Certifying the spin gap of the anion of acenaphthylene in the Hubbard model

The neutral parent is C₁₂H₈, with the SMILES C1=Cc2cccc3cccc1c23. Its 12 carbons, numbered in that order, have one π orbital each, and the 14 bonds are 1–2–…–12, 1–11, 3–12 and 7–12. The Hamiltonian is H = −Σ tᵢⱼhᵢⱼ + U Σ nᵢ↑nᵢ↓, where hᵢⱼ = Σσ (c†ᵢσ cⱼσ + h.c.) hops along a bond. The hopping tᵢⱼ is 1.1 on 1–2, 0.9 on 1–11 and 2–3, and 1 on the other bonds, with U = 2.

For 13 π electrons in this finite lattice model, E(S) is the lowest energy with total spin S. Which spin lies lowest, and by how much?

Bounds are rounded outwards (lower ones down, upper ones up). Gaps and percentages come from the rounded numbers.

The Hückel levels are −2.4462, −1.6782, −1.6662, −1, −0.7843, −0.7304, 0.3364, 1, 1.3238, 1.4049, 1.8903 and 2.3500, so 13 free electrons leave an open shell, with one in the orbital at 0.3364. Atom by atom, the frontier orbital is (0.31, −0.31, −0.27, 0.37, 0.14, −0.42, 0, 0.42, −0.14, −0.37, 0.27, 0) at 0.3364. The table has the first four of the six possible spins.

S | multiplets | free electrons | E(S) ≤ (Lanczos vector)
1/2 | 339,768 | −16.27 | −9.999
3/2 | 283,140 | −14.54 | −8.578
5/2 | 94,380 | −12.44 | −7.036
7/2 | 13,728 | −10.03 | −5.447

The trial states suggest Δ = E(3/2) − E(1/2) ≈ 1.421, but a positive lower bound on Δ needs a lower bound on E(3/2) above −9.999. We minimize ⟨H⟩ over moments for which ⟨A†B⟩ is a positive semidefinite matrix, and verify the dual solution in interval arithmetic. The sector enters as ⟨A†Z⟩ = 0 for Z = Σnᵢ − 13 and the total Sᶻ − S and S⁺, which annihilate a multiplet's top state. Moments are averaged over the symmetry (1↔2, 3↔11, 4↔10, 5↔9, 6↔8). Rung 0 draws A and B from 1, cᵢσ, nᵢ, nᵢ↑nᵢ↓, cᵢ↑cᵢ↓ and the spins Sᵢ, and each later rung adds a family, all together with adjoints, spin-rotated images and i ↔ j.

rung | added | moments | seconds | E(1/2) ≥ | E(3/2) ≥ | Δ ≥ | Δ ≤
0 | – | 474 and 474 | 0.7 | −14.275 | −12.522 | −2.523 | 5.697
1 | nᵢ↓cᵢ↑ on the 12 atoms | 680 and 680 | 1.0 | −10.535 | −9.534 | 0.465 | 1.957
2 | Sᶻᵢcⱼ↑ + S⁻ᵢcⱼ↓ on the 14 bonds | 1627 and 1627 | 7.4 | −10.253 | −9.071 | 0.928 | 1.675
3 | nᵢcⱼ↑ on the 14 bonds | 3151 and 3151 | 50 | −10.217 | −9.028 | 0.971 | 1.639
4 | c†ᵢσ cⱼσ′ and cᵢσ cⱼσ′ on the 14 bonds | 4446 and 4446 | 96 | −10.212 | −9.020 | 0.979 | 1.634

Rung 1 is the first to prove Δ > 0, and the last bracket is 46% as wide as the expected gap. For the other spins, rung 1 without the condition on S⁺ gives E(S) ≥ −7.964 for all S ≥ 5/2. So the ground state is a doublet, and these bounds put every other spin at least 0.979 higher. The differences of each rung's two lower bounds, 1.001, 1.182, 1.189 and 1.192 from rung 1 on, are only estimates. At rung 2, a rotation-invariant mixture with only ⟨S²⟩ ≥ 15/4 has 823 moments and gives E(3/2) ≥ −10.316, a loss of 1.245. Keeping Sᶻ = 3/2 but dropping the condition on S⁺ gives −9.071, with no loss at these digits.

Some uncertified moments at rung 4, beside the symmetry-averaged trial states', are:

moment | S = 1/2, optimum | S = 1/2, trial | S = 3/2, optimum | S = 3/2, trial
⟨Sᶻ₁⟩ | 0.039 | 0.041 | 0.149 | 0.196
⟨Sᶻ₃⟩ | 0.034 | 0.033 | 0.074 | 0.012
⟨Sᶻ₄⟩ | 0.077 | 0.088 | 0.173 | 0.244
⟨Sᶻ₅⟩ | 0.0002 | −0.019 | 0.102 | 0.062
⟨Sᶻ₆⟩ | 0.098 | 0.123 | 0.154 | 0.107
⟨Sᶻ₇⟩ | −0.006 | −0.027 | 0.082 | 0.136
⟨Sᶻ₁₂⟩ | 0.008 | −0.003 | 0.113 | 0.122
⟨h₁₂⟩ | 1.419 | 1.438 | 1.088 | 0.853
⟨h₁,₁₁⟩ | 0.942 | 0.941 | 0.945 | 1.150
⟨h₃₄⟩ | 1.052 | 1.047 | 0.980 | 0.902
⟨h₃,₁₂⟩ | 1.001 | 1.017 | 0.905 | 0.927
⟨h₄₅⟩ | 1.264 | 1.298 | 1.030 | 0.910
⟨h₅₆⟩ | 1.216 | 1.215 | 1.102 | 1.336
⟨h₆₇⟩ | 1.054 | 1.058 | 0.973 | 0.902
⟨h₇,₁₂⟩ | 0.996 | 1.015 | 0.850 | 0.818
electrons per orbital at −0.7304 | 1.903 | 1.950 | 1.449 | 1.117
electrons per orbital at 0.3364 | 0.972 | 1.009 | 0.977 | 0.967
electrons per orbital at 1.0000 | 0.148 | 0.064 | 0.712 | 0.968
electrons per orbital at 1.3238 | 0.070 | 0.060 | 0.213 | 0.096
electrons per orbital at 1.4049 | 0.077 | 0.050 | 0.196 | 0.088

For other values of U the first rungs give these lower bounds on Δ.

U | E(1/2) ≤ | E(3/2) ≤ | difference | rung 1 | rung 2
1 | −12.957 | −11.376 | 1.581 | 1.174 | 1.367
4 | −5.117 | −4.122 | 0.995 | −0.654 | 0.161
8 | 1.745 | 2.274 | 0.529 | −1.585 | −0.534
16 | 11.603 | 11.880 | 0.277 | −1.877 | −0.795